Can H₄³⁺ as a kite hold together at any size?

Nuclei 1,2 (charge 1) are at height z = 0, 0.5a from the z axis, at azimuths 0° and 180°; nucleus 3 (charge 1) is at (0,0,1.8a); nucleus 4 (charge 1) is at (0,0,−1.2a). They are held fixed. An electron in ℝ³, at distances r₁, …, r₄ from them, has H = −½Δ − 1/r₁ − 1/r₂ − 1/r₃ − 1/r₄ in atomic units. Does its ground energy E(a), plus the nuclear repulsion, ever fall below hydrogen's −0.5? If the charges are multiplied by t, below which t* does some size fall under the scaled atom's −0.5t²?

Bounds are rounded outwards (lower ones down, upper ones up), with coefficients of −1/a² rounded up and sizes after "up to" rounded down. The gap comes from the printed bounds.

The point group C₂v makes the sites within {1,2} equivalent. The repulsion is u/a with u = 1/1 + 2/1.3 + 2/1.87 + 1/3, which with exact distances is between 3.94 and 3.95. So H₄³⁺ can be bound only where B = a(−0.5 − E) exceeds u.

Large a. For any vector field F, ‖∇ψ + Fψ‖² ≥ 0 shows that E is above the least value of W = potential + ½div F − ½F². Take F radial, of size Z(1 − r²/(0.5a)²), within 0.5a of each nucleus Z, and zero elsewhere. There the other charges Z′, at distances xa, attract by at most Φ/a + Gr/a², with Φ = Σ Z′/x and G = Σ Z′/(x(x − 0.5)). So W ≥ −Z²/2 − Φ/a − Gr/a² + (Z²r²/2 − 2Zr)/(0.5a)². Minimizing over r leaves −Z²/2 − Φ/a − (2 + 0.25G/Z)²/(0.5a²). Outside, W is harmonic, and it jumps up on leaving a sphere, so it is no lower. With exact distances and Φ and G rounded up, E is above the least of these:
site 1: Φ = 1/1 + 1/1.3 + 1/1.87 ≈ 2.31 and G = 1/(1×0.5) + 1/(1.3×0.8) + 1/(1.87×1.37) ≈ 3.36, giving −0.5 − 2.31/a − 16.2/a²;
site 3: Φ = 2/1.87 + 1/3 ≈ 1.41 and G = 2/(1.87×1.37) + 1/(3×2.5) ≈ 0.92, giving −0.5 − 1.41/a − 9.95/a²;
site 4: Φ = 2/1.3 + 1/3 ≈ 1.88 and G = 2/(1.3×0.8) + 1/(3×2.5) ≈ 2.06, giving −0.5 − 1.88/a − 12.7/a².

Small a. E rises with a (Lieb–Simon) from the united atom's −8, so B ≤ u up to a = 3.94/7.5 ≥ 0.52. Birman–Schwinger floors carry that on. They keep 12 shells of Sturmians a site, and overstate the attraction by giving all later shells the next one's strength, 1/13:
E(0.52) ≥ −4.06 covers a ≤ 3.94/3.56, so up to 1.1.
E(1.1) ≥ −2.66 covers a ≤ 3.94/2.16, so up to 1.8.
E(1.8) ≥ −1.94 covers a ≤ 3.94/1.44, so up to 2.7.
E(2.7) ≥ −1.48 covers a ≤ 3.94/0.98, so up to 4.
E(4) ≥ −1.15 covers a ≤ 3.94/0.65, so up to 6.
E(6) ≥ −0.92 covers a ≤ 3.94/0.42, so up to 9.3.
E(9.3) ≥ −0.803 covers a ≤ 3.94/0.303, so up to 13.
From 13 on, the large-a formula gives B ≤ 3.6 ≤ 3.94. So no size of this H₄³⁺ is bound. With 1, 2, 3, 4, 6 and 8 shells the steps only get to 1.3, 2.4, 3.6, 4.9, 7.4 and 9.9. It takes 7 steps with 12 shells (4.4 s) and 7 steps with 13 shells (7.2 s).

Charges times t, at size a/t, have t² times the energy and t³ times the repulsion, so t* = sup B/u. (Below it the cluster beats one atom and bare nuclei, though it may still break up in other ways.) The floors below use 13 shells, or where starred Neumann bracketing with a sphere around each nucleus. Between rows E rises, and a²E lies above its chord, being a minimum of functions linear in a. That gives a ceiling on B throughout the stretch from the row before. The last column, from Gaussians, is uncertified.
a | E ≥ | B ≤ | B ≤, throughout | B ≈
0.5 | −4.139 | 1.82 | 2.07 | 1.82
1 | −2.816 | 2.32 | 2.32 | 2.31
1.5 | −2.180 | 2.52 | 2.52 | 2.52
2 | −1.802 | 2.61 | 2.61 | 2.60
2.5 | −1.550 | 2.63 | 2.64 | 2.62
3 | −1.371 | 2.62 | 2.64 | 2.60
4 | −1.139 | 2.56 | 2.63 | 2.53
5 | −1.001 | 2.51 | 2.57 | 2.45
6 | −0.9149 | 2.49 | 2.53 | 2.39
8 | −0.8230 | 2.59 | 2.62 | 2.33
10 | −0.7802 | 2.81 | 2.81 | 2.31
12 | −0.7588 | 3.11 | 3.11 | 2.31
15 | −0.7195* | 3.30 | 3.32 | 2.31
20 | −0.6522* | 3.05 | 3.37 | 2.30
Beyond 20, the large-a formula gives B ≤ 3.12. At a = 2.5 a Sturmian trial function has E ≤ −1.543, so B reaches 2.6. The ceiling 3.37 comes from 15 ≤ a ≤ 20, where B is really about 2.30, so most of the slack there is in the floors. So 2.6/3.95 ≤ t* ≤ 3.37/3.94, or t* is in [0.658, 0.856], a gap of 30% of the lower end.